Gap of a valence-bond solid of spins 5/2 and 2

An infinite chain repeats the sites A, B, C, of spins 5/2, 2, 5/2. H = Σhᵢ has P(7/2) + 2P(9/2) on AB, P(7/2) + 3P(9/2) on BC and P(3) + P(4) + P(5) on CA, where P(J) projects two neighbours on total spin J. Bound the bulk gap Δ.

All bounds are rounded outwards (lower ones down, upper ones up). The percentage width comes from the printed bounds, as does the percentage after “at least”, which is rounded down.

The ground state Ω has n = 2, 2, 3 spin-½ singlets on AB, BC, CA, which caps J at 5/2, 5/2, 2, and is unique by the AKLT argument. With x = Sᵢ·Sᵢ₊₁:
AB: J = 1/2, 3/2, 5/2, 7/2, 9/2 has x = −7, −11/2, −3, 1/2, 5, so h = −(x + 7)(2x + 11)(x + 3)(22x − 155)/45360
BC: J = 1/2, 3/2, 5/2, 7/2, 9/2 has x = −7, −11/2, −3, 1/2, 5, so h = −(x + 7)(2x + 11)(x + 3)(34x − 305)/90720
CA: J = 0, 1, 2, 3, 4, 5 has x = −35/4, −31/4, −23/4, −11/4, 5/4, 25/4, so h = (4x + 35)(4x + 31)(4x + 23)(48x² − 408x + 755)/12902400

Upper bounds. The single mode ΣuᵢSᵢᶻΩ is orthogonal to Ω. Sᵢᶻ raises a bond's total spin J by at most 1, so the bond costs K|uᵢ − uᵢ₊₁|², with K the product of the top J's probability, the mean squared matrix element and the first penalty. Correlations are ⟨SᵢᶻSⱼᶻ⟩ = (Sᵢ+1)(Sⱼ+1)/3 times −n/(n+2) for each bond between.
bond | J: probability | squared element | K | −n/(n+2)
AB | 1/2: 3/10, 3/2: 21/50, 5/2: 7/25 | 5/2 → 7/2: 6/7 | 6/25 | −1/2
BC | 1/2: 3/10, 3/2: 21/50, 5/2: 7/25 | 5/2 → 7/2: 6/7 | 6/25 | −1/2
CA | 0: 2/9, 1: 7/15, 2: 14/45 | 2 → 3: 27/20 | 21/50 | −3/5
For uᵢ = (−1)ⁱ a cell has energy 18/5 and squared norm 563/17, so Δ ≤ 306/2815. Multiplying uᵢ by 2, 3, 2 on A, B, C changes these to 468/25 and 2960/17, so Δ ≤ 0.108. Optimizing a plane wave that alters Ω's matrix-product tensors on 1, 2, 3 sites (23, 117, 602 parameters, 2 s) gives Δ ≤ 0.108, 0.0800, 0.0774 at a phase per cell of π. On 2 sites, waves with Sᶻ = 0, 1, 2 give 0.0800, 0.0800, 0.218.

On three sites the penalized spins of the two bonds overlap by 6j symbols. The lowest sectors of h₁ + h₂ with several states in which both bonds can be penalized:
sites | total spin | bond spins | overlaps | least nonzero level
ABC | 1 | 7/2 × 7/2 | [[1/7]] | 6/7
ABC | 2 | 7/2,9/2 × 7/2,9/2 | [[17/45,2√5/63], [2√5/63,1/126]] | 0.6153
ABC | 3 | 7/2,9/2 × 7/2,9/2 | [[38/63,4√11/63], [4√11/63,5/126]] | 0.3425
ABC | 4 | 7/2,9/2 × 7/2,9/2 | [[2/3,4√5/21], [4√5/21,5/42]] | 43218E⁴ − 302526E³ + 672623E² − 498036E + 49005 = 0, E = 0.1155
BCA | 1 | 7/2 × 3 | [[√70/35]] | 35E² − 70E + 33 = 0, E = (35 − √70)/35
BCA | 2 | 7/2,9/2 × 3,4 | [[22√7/105,8√5/105], [√35/42,1/42]] | 8575E⁴ − 51450E³ + 99491E² − 73164E + 16551 = 0, E = 0.4083
BCA | 3 | 7/2,9/2 × 3,4,5 | [[29√210/630,13√2/42,√33/63], [√2310/126,√22/42,√3/126]] | (E − 1)(48020E⁴ − 288120E³ + 522487E² − 310758E + 29700) = 0, E = 0.1172
BCA | 4 | 7/2,9/2 × 3,4,5 | [[√154/42,3√10/14,√35/21], [√770/42,3√2/14,√7/42]] | (E − 1)(14E − 23)(42E² − 183E + 110) = 0, E = 0.7201
CAB | 1 | 3 × 7/2 | [[√70/35]] | 35E² − 70E + 33 = 0, E = (35 − √70)/35
CAB | 2 | 3,4 × 7/2,9/2 | [[22√7/105,√35/42], [8√5/105,1/42]] | 8575E⁴ − 42875E³ + 73941E² − 50673E + 11034 = 0, E = 0.4073
CAB | 3 | 3,4,5 × 7/2,9/2 | [[29√210/630,√2310/126], [13√2/42,√22/42], [√33/63,√3/126]] | (E − 1)(24010E⁴ − 120050E³ + 193011E² − 106428E + 9900) = 0, E = 0.1155
CAB | 4 | 3,4,5 × 7/2,9/2 | [[√154/42,√770/42], [3√10/14,3√2/14], [√35/21,√7/42]] | (E − 1)(294E³ − 1470E² + 2149E − 880) = 0, E = 0.6909
Over all sectors, listed or not, the nonzero levels are at least 0.1154 on ABC; 0.1172 on BCA; 0.1155 on CAB. As H² ≥ Σ(hᵢ + hᵢ₊₁)² − Σhᵢ², and h² is at most its largest weight times h, H² ≥ γH holds with γ, set by BC, equal to 0.1154 + 0.1172 − 3, which is not positive.

Lower bounds. Let εₘ be the least nonzero level of m consecutive terms with open ends. Terms more than 1 apart commute, so their products are ≥ 0, and ‖h‖ ≤ 3. Squaring the block and adding its translates, as Knabe did, then gives Δ ≥ (mεₘ − 3)/(m − 1), which no length below makes positive. More flexibly, a semidefinite program makes Σᵢⱼhᵢhⱼ/(m − |i − j|) − γΣhᵢ/m + Y⊗1 − 1⊗Y ≥ 0 on the block, where Y acts on the excited states of m − 1 terms, within each total spin. Over all translates Y cancels and only distant products are missing, so H² ≥ γH and Δ ≥ γ.
m | largest matrix | εₘ ≥ | its total spin and sites | unknowns in Y | γ | seconds
2 | 5 | 0.1154 | 4, ABC | 7 | fails (≈ −0.88) | 0.05
3 | 22 | 0.1040 | 1, BCAB | 139 | fails (≈ −0.064) | 0.3
4 | 105 | 0.0958 | 7/2, ABCAB | 2958 | 0.0661 | 9.7
5 | 470 | 0.0983 | 1, ABCABC | – | not run | 2

What mattered at m = 4. Each version of that inequality is limited by a worst block state (uncertified), whose products at distance 0, 1, … add up to about the best γ, in units of its energy. With Y = 0 it has 17, 35, 32, 16% of its energy on successive terms, whereas Y forces equal shares, on average over where the block starts.
version | % of its energy in the leading parts of h | products by distance | γ
Y = 0 | BC(7/2): 30, AB(7/2): 30, CA(3): 30, CA(4): 5, the rest: 5 | 1.071, −1.407, 0.177, 0.003 | none
no products beyond distance 1 | BC(7/2): 29, AB(7/2): 28, CA(3): 26, CA(4): 8, the rest: 9 | 1.125, −1.409 | none
full | CA(3): 32, AB(7/2): 30, BC(7/2): 30, CA(4): 4, the rest: 4 | 1.0552, −1.1683, 0.1749, 0.0044 | 0.0661

So 0.0661 ≤ Δ ≤ 0.0774, a width of 15% of the upper bound. The bound from the best explicit u above is too high by at least 39%.